LiH₂⁴⁺ as an equilateral triangle, lowest π state: a lower bound from the local energy, built term by term

An electron moves around these fixed nuclei, with positions (x, y, z) in bohr:
  1: charge 3 at (0.17, 0, 0)
  2: charge 1 at (−2.26, 1.4, 0)
  3: charge 1 at (−2.26, −1.4, 0)
E is the lowest level that is odd in z. In atomic units, without the constant repulsion between the nuclei, H = −∇²/2 + V, where V is the sum over the nuclei of −(charge)/(distance from the nucleus). The lowest such state is χ = z times a positive function, as it has no nodes beyond those that its symmetry forces. Since ∇²χ = 0, ∇²(χf) = χΔf, where Δf = ∇²f + 2∇χ·∇f/χ.
A variational calculation with many Gaussians gives E ≈ −1.8063 (computed). The task is to prove a lower bound without a basis set.

Terms that are alike share a coefficient, and are written as sums:
  Σ is over all the nuclei
  Σ_A is over nucleus 1
  Σ_B is over nuclei 2 and 3
  Σ_K is over the pairs (1, 2) and (1, 3), 2.8 apart
  Σ_L is over the pair (2, 3), 2.8 apart
  Σ_T is over the triple (1, 2, 3)
Inside a sum, a, b and d are the electron's distances from the first, second and third nucleus. So |∇a| = 1 and Δa = 4/a, and c = ∇a·∇b is the cosine of the angle between the directions to the two nuclei. Also r² = x² + y² + z².

The local energy of φ = χ exp(−S) is
  W = Hφ/φ = V + ΔS/2 − |∇S|²/2.
For any state ψ of this symmetry, integration by parts gives ⟨ψ|H − W|ψ⟩ = ∫|∇ψ − ψ∇φ/φ|²/2 ≥ 0, so E ≥ inf W (Barta's inequality). Here S must be finite inside the region. It may have cusps, but no kink across a surface, which would add a delta function to W. W is concave in the coefficients of S, so optimizing them is a convex problem with one constraint for each configuration, and only a few constraints are active. Adding a multiple of f to S changes W at the rate Δf/2 − ∇S·∇f. It can raise the best bound by at most its coefficient times the sum of these rates, weighted by the active constraints' Lagrange multipliers. Limits are for ε → 0⁺. Where W diverges, the constraint is that its leading coefficient is not negative, and the rates are those of that coefficient. The rates use the printed coefficients. Multipliers and optimized values are only computed. The multipliers add up to 1, apart from those where W diverges, and negligible ones are left out. “Proved” means that W ≥ the bound was verified for all configurations by interval arithmetic on boxes, with 1/r as a coordinate far away, and with each pole bounded through its coefficient. Proved bounds are rounded down, and the gaps and their percentages come from the bounds and E as printed.

Start with S = α Σ_A(a) + β Σ_B(a), a product of orbitals on all the nuclei. W's poles at the nuclei must not be negative, so α ≥ 3/2 and β ≥ 1/2. But far away all the ∇a are parallel, so |∇S|² tends to at least 25/4, and the best bound is only −25/8. S needs each cusp only near its own nucleus.

Each new term comes from a scan of simple ones, with additive constants sized from the variational calculation. Every candidate in turn is added, with all the coefficients roughly optimized, and one is picked by how close its bound comes to the computed E, with a penalty for a long formula. The other candidates shown are sampled afterwards, favouring those that gain, but leaving out any that beat it or nearly tie. Pairs of the candidates shown are tried too, though some may be skipped. A pair is kept only if it looks clearly better than those tried that include the term picked and have no tiny coefficient. The search also tries dropping a term that it added earlier. These tries are reported only when they are adopted.

Round 1. About 180 candidates are tried for a term γf, including these:
  f = x²/√(5 + r²), Δf = −9x²/((5 + r²)√(5 + r²)) + 3r²x²/((5 + r²)²√(5 + r²)) + 2/√(5 + r²).
  f = ln(Σ(exp(−0.8a))), for which, with m for the sum, ∇m = Σ((−0.8 exp(−0.8a))∇a), Δm = Σ((0.64 − 3.2/a) exp(−0.8a)) and Δf = Δm/m − |∇m|²/m².
  f = ln(2 Σ_A(exp(−0.8a)) + Σ_B(exp(−0.8a))).
  f = x²/√(2 + r²), Δf = −9x²/((2 + r²)√(2 + r²)) + 3r²x²/((2 + r²)²√(2 + r²)) + 2/√(2 + r²).
With all the coefficients optimized again:
  f | best γ | bound
  x²/√(5 + r²) | no gain (meaning under about 1% of what is left to gain)
  ln(Σ(exp(−0.8a))) | −0.83 | −1.870
  ln(2 Σ_A(exp(−0.8a)) + Σ_B(exp(−0.8a))) | −0.84 | −1.843
  x²/√(2 + r²) | no gain
Keep ln(2 Σ_A(exp(−0.8a)) + Σ_B(exp(−0.8a))), so that S = α Σ_A(a) + β Σ_B(a) + γ ln(2 Σ_A(exp(−0.8a)) + Σ_B(exp(−0.8a))).
With γ = −0.84, β = 0.06 and α = 0.923, E ≥ −1.845 is proved, which leaves a gap of 0.039 to the computed E.
At the optimum, the active constraints are:
  (1) (−0.18, 0, 1.32), 1.4 from nucleus 1: multiplier 0.75
  (2) (0.9, 0, 0), 0.73 from nucleus 1: multiplier 0.13
  (3) (−3.3, 0, 0), 1.7 from nuclei 2 and 3: multiplier 0.12

Round 2. About 180 candidates are tried for a term δf, including these:
  f = Σ_K(ln(a + b)), Δf = Σ_K(4/(a(a + b)) + 4/(b(a + b)) − 2(1 + c)/(a + b)²).
  f = Σ_K(1/(a + b)), Δf = Σ_K(−4/(a(a + b)²) − 4/(b(a + b)²) + 4(1 + c)/(a + b)³).
  f = y²/(5 + r²), Δf = 2/(5 + r²) − 18y²/(5 + r²)² + 8r²y²/(5 + r²)³.
  f = Σ_L(ab/(a + b)), Δf = Σ_L(4a/(b(a + b)) + 4b/(a(a + b)) + 2c/(a + b) − 2a(3 + c)/(a + b)² − 2b(3 + c)/(a + b)² + 4ab(1 + c)/(a + b)³).
  f = Σ_L(ln(a² + b²)), Δf = Σ_L(20/(a² + b²) − 4a²/(a² + b²)² − 4b²/(a² + b²)² − 8abc/(a² + b²)²).
  f = y²/(2 + r²), Δf = 2/(2 + r²) − 18y²/(2 + r²)² + 8r²y²/(2 + r²)³.
With all the coefficients optimized again:
  f | rates at (1), (2), (3) | weighted sum | best δ | bound
  Σ_K(ln(a + b)) | −0.11, −0.19, −0.34 | −0.15 | −0.11 | −1.829
  Σ_K(1/(a + b)) | 0.060, 0.097, 0.089 | 0.068 | 0.20 | −1.832
  y²/(5 + r²) | 0.15, 0.17, 0.063 | 0.14 | 0.013 | −1.842
  Σ_L(ab/(a + b)) | 0.016, −0.51, −0.044 | −0.060 | −0.081 | −1.839
  Σ_L(ln(a² + b²)) | 0.020, −0.62, 0.42 | −0.015 | no gain
  y²/(2 + r²) | 0.26, 0.36, 0.078 | 0.25 | 0.0057 | −1.842
Keep Σ_K(ln(a + b)), so that S = α Σ_A(a) + β Σ_B(a) + γ ln(2 Σ_A(exp(−0.8a)) + Σ_B(exp(−0.8a))) + δ Σ_K(ln(a + b)).
With δ = −0.11, γ = −0.87, β = 0.087 and α = 0.9493, E ≥ −1.83 is proved, which leaves a gap of 0.024.
At the optimum, the active constraints are:
  (1) (−0.09, 0, 1.35), 1.4 from nucleus 1: multiplier 0.77
  (2) (−4.1, 0, 0), 2.3 from nuclei 2 and 3: multiplier 0.19
  (3) (−0.5, 0, 0), 0.67 from nucleus 1: multiplier 0.04
  (4) (0.17 + ε, 0, 0), on nucleus 1: εW → 2α − 1.45γ + 1.43δ − 3 (to three digits), multiplier 0.11

Round 3. About 170 candidates are tried for a term ηf, including these:
  f = Σ_L(ln(2 + (a − b)²)), Δf = Σ_L(8(a − b)/(a(2 + (a − b)²)) − 8(a − b)/(b(2 + (a − b)²)) + 4(1 − c)/(2 + (a − b)²) + 8(a − b)²(c − 1)/(2 + (a − b)²)²).
  f = x²y²/(2 + r²)³, Δf = 2x²/(2 + r²)³ + 2y²/(2 + r²)³ − 78x²y²/(2 + r²)⁴ + 48r²x²y²/(2 + r²)⁵.
  f = ln(0.7 Σ_A(exp(−1.2a)) + Σ_B(exp(−1.2a))).
  f = x²y²/(5 + r²)³, Δf = 2x²/(5 + r²)³ + 2y²/(5 + r²)³ − 78x²y²/(5 + r²)⁴ + 48r²x²y²/(5 + r²)⁵.
  f = ln(Σ(exp(−1.2a))), for which, with m for the sum, ∇m = Σ((−1.2 exp(−1.2a))∇a), Δm = Σ((1.44 − 4.8/a) exp(−1.2a)) and Δf = Δm/m − |∇m|²/m².
The rates are left out, because not all their weighted sums are reliable.
With all the coefficients optimized again:
  f | best η | bound
  Σ_L(ln(2 + (a − b)²)) | 0.0050 | −1.8272
  x²y²/(2 + r²)³ | no gain
  ln(0.7 Σ_A(exp(−1.2a)) + Σ_B(exp(−1.2a))) | 0.27 | −1.8168
  x²y²/(5 + r²)³ | no gain
  ln(Σ(exp(−1.2a))) | 0.39 | −1.8161
Keep ln(Σ(exp(−1.2a))), so that S = α Σ_A(a) + β Σ_B(a) + γ ln(2 Σ_A(exp(−0.8a)) + Σ_B(exp(−0.8a))) + δ Σ_K(ln(a + b)) + η ln(Σ(exp(−1.2a))).
With η = 0.4, δ = −0.12, γ = −1.62, β = 0.0673 and α = 0.872, E ≥ −1.8164 is proved, which leaves a gap of 0.010.
At the optimum, the active constraints are:
  (1) (0.27, 0, 1.34), 1.3 from nucleus 1: multiplier 0.76
  (2) (−3.9, 1.2, 0), 1.7 from nucleus 2: multiplier 0.1
  (3) (−0.4, 0, 0), 0.57 from nucleus 1: multiplier 0.07
  (4) (−1.3, 0.7, 0), 1.2 from nucleus 2: multiplier 0.07

Round 4. About 160 candidates are tried for a term ζf, including these:
  f = Σ_K(b/(1 + a)), Δf = Σ_K(4/(b(1 + a)) − 4b/(a(1 + a)²) − 2c/(1 + a)² + 2b/(1 + a)³).
  f = ln(0.1 Σ_A(exp(−1.2a)) + Σ_B(exp(−1.2a))).
  f = ln(0.2 Σ_A(exp(−0.8a)) + Σ_B(exp(−0.8a))).
  f = Σ_K(1/(a² + b²)), Δf = Σ_K(−20/(a² + b²)² + 8a²/(a² + b²)³ + 8b²/(a² + b²)³ + 16abc/(a² + b²)³).
  f = Σ_L(ln(5 + (a − b)²)), Δf = Σ_L(8(a − b)/(a(5 + (a − b)²)) − 8(a − b)/(b(5 + (a − b)²)) + 4(1 − c)/(5 + (a − b)²) + 8(a − b)²(c − 1)/(5 + (a − b)²)²).
One more from the sample is left out, because its weighted sum of rates is unreliable.
With all the coefficients optimized again:
  f | rates at (1), (2), (3), (4) | weighted sum | best ζ | bound
  Σ_K(b/(1 + a)) | 0.21, 0.0061, 0.020, 1.6 | 0.27 | 0.0025 | −1.8157
  ln(0.1 Σ_A(exp(−1.2a)) + Σ_B(exp(−1.2a))) | 0.49, 0.53, −1.7, −2.3 | 0.15 | 0.028 | −1.8126
  ln(0.2 Σ_A(exp(−0.8a)) + Σ_B(exp(−0.8a))) | 0.28, 0.38, −1.3, −1.4 | 0.062 | 0.072 | −1.8123
  Σ_K(1/(a² + b²)) | 0.075, 0.060, −0.65, −0.56 | −0.022 | no gain
  Σ_L(ln(5 + (a − b)²)) | 0.15, −0.034, 0.29, −0.50 | 0.096 | 0.019 | −1.8142
Keep ln(0.2 Σ_A(exp(−0.8a)) + Σ_B(exp(−0.8a))), so that S = α Σ_A(a) + β Σ_B(a) + γ ln(2 Σ_A(exp(−0.8a)) + Σ_B(exp(−0.8a))) + δ Σ_K(ln(a + b)) + η ln(Σ(exp(−1.2a))) + ζ ln(0.2 Σ_A(exp(−0.8a)) + Σ_B(exp(−0.8a))).
With ζ = 0.07, η = 0.3, δ = −0.12, γ = −1.467, β = 0.087 and α = 0.8886, E ≥ −1.8125 is proved, which leaves a gap of 0.0062.
At the optimum, the active constraints are:
  (1) (0.1, 0, 1.5), 1.5 from nucleus 1: multiplier 0.76
  (2) (−1.1, 0.7, 0), 1.4 from nucleus 2: multiplier 0.15
  (3) (1.2, 0, 0), 1.0 from nucleus 1: multiplier 0.05
  (4) (−4, 1.2, 0), 1.8 from nucleus 2: multiplier 0.04
  (5) (0.17 + ε, 0, 0), on nucleus 1: εW → 2α − 1.45γ + 1.43δ − 2.24η − 0.776ζ − 3 (to three digits), multiplier 0.087

Round 5. About 160 candidates are tried for a term κf, including these:
  f = ln(0.2 Σ_A(exp(−2a)) + Σ_B(exp(−2a))).
  f = Σ_L(ln(a + b)), Δf = Σ_L(4/(a(a + b)) + 4/(b(a + b)) − 2(1 + c)/(a + b)²).
  f = Σ_K(1/(a + b)).
  f = x/(0.5 + r²), Δf = 8r²x/(0.5 + r²)³ − 14x/(0.5 + r²)².
  f = ln(0.2 Σ_A(exp(−3a)) + Σ_B(exp(−3a))).
With all the coefficients optimized again:
  f | rates at (1), (2), (3), (4), (5) | weighted sum | best κ | bound
  ln(0.2 Σ_A(exp(−2a)) + Σ_B(exp(−2a))) | 0.949, −3.08, −0.349, 0.937, −3.86 | −0.057 | −0.0074 | −1.8121
  Σ_L(ln(a + b)) | −0.11, 0.81, −0.31, −0.27, 0 | 0.012 | no gain
  Σ_K(1/(a + b)) | 0.10, −0.39, 0.14, 0.10, −0.51 | −0.016 | −0.15 | −1.8107
  x/(0.5 + r²) | −0.031, 0.64, −0.86, −0.044, 0 | 0.028 | no gain
  ln(0.2 Σ_A(exp(−3a)) + Σ_B(exp(−3a))) | 1.1, −4.5, −0.69, 1.3, −6.0 | −0.34 | −0.0029 | −1.8116
Keep Σ_K(1/(a + b)), so that S = α Σ_A(a) + β Σ_B(a) + γ ln(2 Σ_A(exp(−0.8a)) + Σ_B(exp(−0.8a))) + δ Σ_K(ln(a + b)) + η ln(Σ(exp(−1.2a))) + ζ ln(0.2 Σ_A(exp(−0.8a)) + Σ_B(exp(−0.8a))) + κ Σ_K(1/(a + b)).
With κ = −0.15, ζ = 0.08, η = 0.32, δ = −0.203, γ = −1.535, β = 0.0986 and α = 0.8883, E ≥ −1.8108 is proved, which leaves a gap of 0.0045.
At the optimum, the active constraints are:
  (1) (0.8, 1.1, 0), 1.3 from nucleus 1: multiplier 0.37
  (2) (0.05, 0, 1.27), 1.3 from nucleus 1: multiplier 0.19
  (3) (−0.9, 1.1, 1), 1.7 from nucleus 2: multiplier 0.19
  (4) (−0.4, 0, 0.6), 0.83 from nucleus 1: multiplier 0.16
  (5) (−4.6, 1.5, 0), 2.3 from nucleus 2: multiplier 0.09

Round 6. About 160 candidates are tried for a term νf, including these:
  f = ln(0.2 Σ_A(exp(−3a)) + Σ_B(exp(−3a))).
  f = Σ_K(ab/(5 + a + b)), Δf = Σ_K(4a/(b(5 + a + b)) + 4b/(a(5 + a + b)) + 2c/(5 + a + b) − 2a(3 + c)/(5 + a + b)² − 2b(3 + c)/(5 + a + b)² + 4ab(1 + c)/(5 + a + b)³).
  f = Σ_K(a/(1 + b)), Δf = Σ_K(4/(a(1 + b)) − 4a/(b(1 + b)²) − 2c/(1 + b)² + 2a/(1 + b)³).
  f = 1/Σ(a), for which, with m for the sum, ∇m = Σ((1)∇a), Δm = Σ(4/a) and Δf = 2|∇m|²/m³ − Δm/m².
  f = Σ_A(a²/(5 + a)), Δf = Σ_A(10/(5 + a) − 8a/(5 + a)² + 2a²/(5 + a)³).
One more from the sample is left out, because its weighted sum of rates is unreliable.
With all the coefficients optimized again:
  f | rates at (1), (2), (3), (4), (5) | weighted sum | best ν | bound
  ln(0.2 Σ_A(exp(−3a)) + Σ_B(exp(−3a))) | 0.33, 0.27, −1.8, −2.3, 2.4 | −0.32 | −0.0031 | −1.8098
  Σ_K(ab/(5 + a + b)) | −0.14, −0.029, 0.018, 0.59, −0.86 | −0.037 | −0.0094 | −1.8105
  Σ_K(a/(1 + b)) | 0.0039, 0.010, −0.32, 0.56, −0.056 | 0.027 | 0.018 | −1.8104
  1/Σ(a) | 0.0314, 0.0155, −0.00489, −0.0954, 0.0304 | 0.0011 | no gain
  Σ_A(a²/(5 + a)) | 0.077, 0.11, −0.042, 0.41, −0.96 | 0.021 | 0.0039 | −1.8106
Keep ln(0.2 Σ_A(exp(−3a)) + Σ_B(exp(−3a))), so that S = α Σ_A(a) + β Σ_B(a) + γ ln(2 Σ_A(exp(−0.8a)) + Σ_B(exp(−0.8a))) + δ Σ_K(ln(a + b)) + η ln(Σ(exp(−1.2a))) + ζ ln(0.2 Σ_A(exp(−0.8a)) + Σ_B(exp(−0.8a))) + κ Σ_K(1/(a + b)) + ν ln(0.2 Σ_A(exp(−3a)) + Σ_B(exp(−3a))).
With ν = −0.003, κ = −0.2, ζ = 0.074, η = 0.39, δ = −0.2286, γ = −1.66, β = 0.0984 and α = 0.8718, E ≥ −1.8099 is proved, which leaves a gap of 0.0036.

So far, S = 0.8718 Σ_A(a) + 0.0984 Σ_B(a) − 1.66 ln(2 Σ_A(exp(−0.8a)) + Σ_B(exp(−0.8a))) − 0.2286 Σ_K(ln(a + b)) + 0.39 ln(Σ(exp(−1.2a))) + 0.074 ln(0.2 Σ_A(exp(−0.8a)) + Σ_B(exp(−0.8a))) − 0.2 Σ_K(1/(a + b)) − 0.003 ln(0.2 Σ_A(exp(−3a)) + Σ_B(exp(−3a)))
gives E ≥ −1.8099. The gap is 0.20% of the binding energy, −E.

The search went further. Those steps are left out, as each gained little or was not proved, but they did lead to a better bound. The best one proved is E ≥ −1.8096, which leaves a gap of 0.0033, and comes from
  S = 0.8716 Σ_A(a) + 0.0949 Σ_B(a) − 1.665 ln(2 Σ_A(exp(−0.8a)) + Σ_B(exp(−0.8a))) − 0.218 Σ_K(ln(a + b)) + 0.4 ln(Σ(exp(−1.2a))) + 0.068 ln(0.2 Σ_A(exp(−0.8a)) + Σ_B(exp(−0.8a))) − 0.17 Σ_K(1/(a + b)) − 0.004 ln(0.2 Σ_A(exp(−3a)) + Σ_B(exp(−3a))) + 0.005 Σ_T(ln(a² + b² + d²)).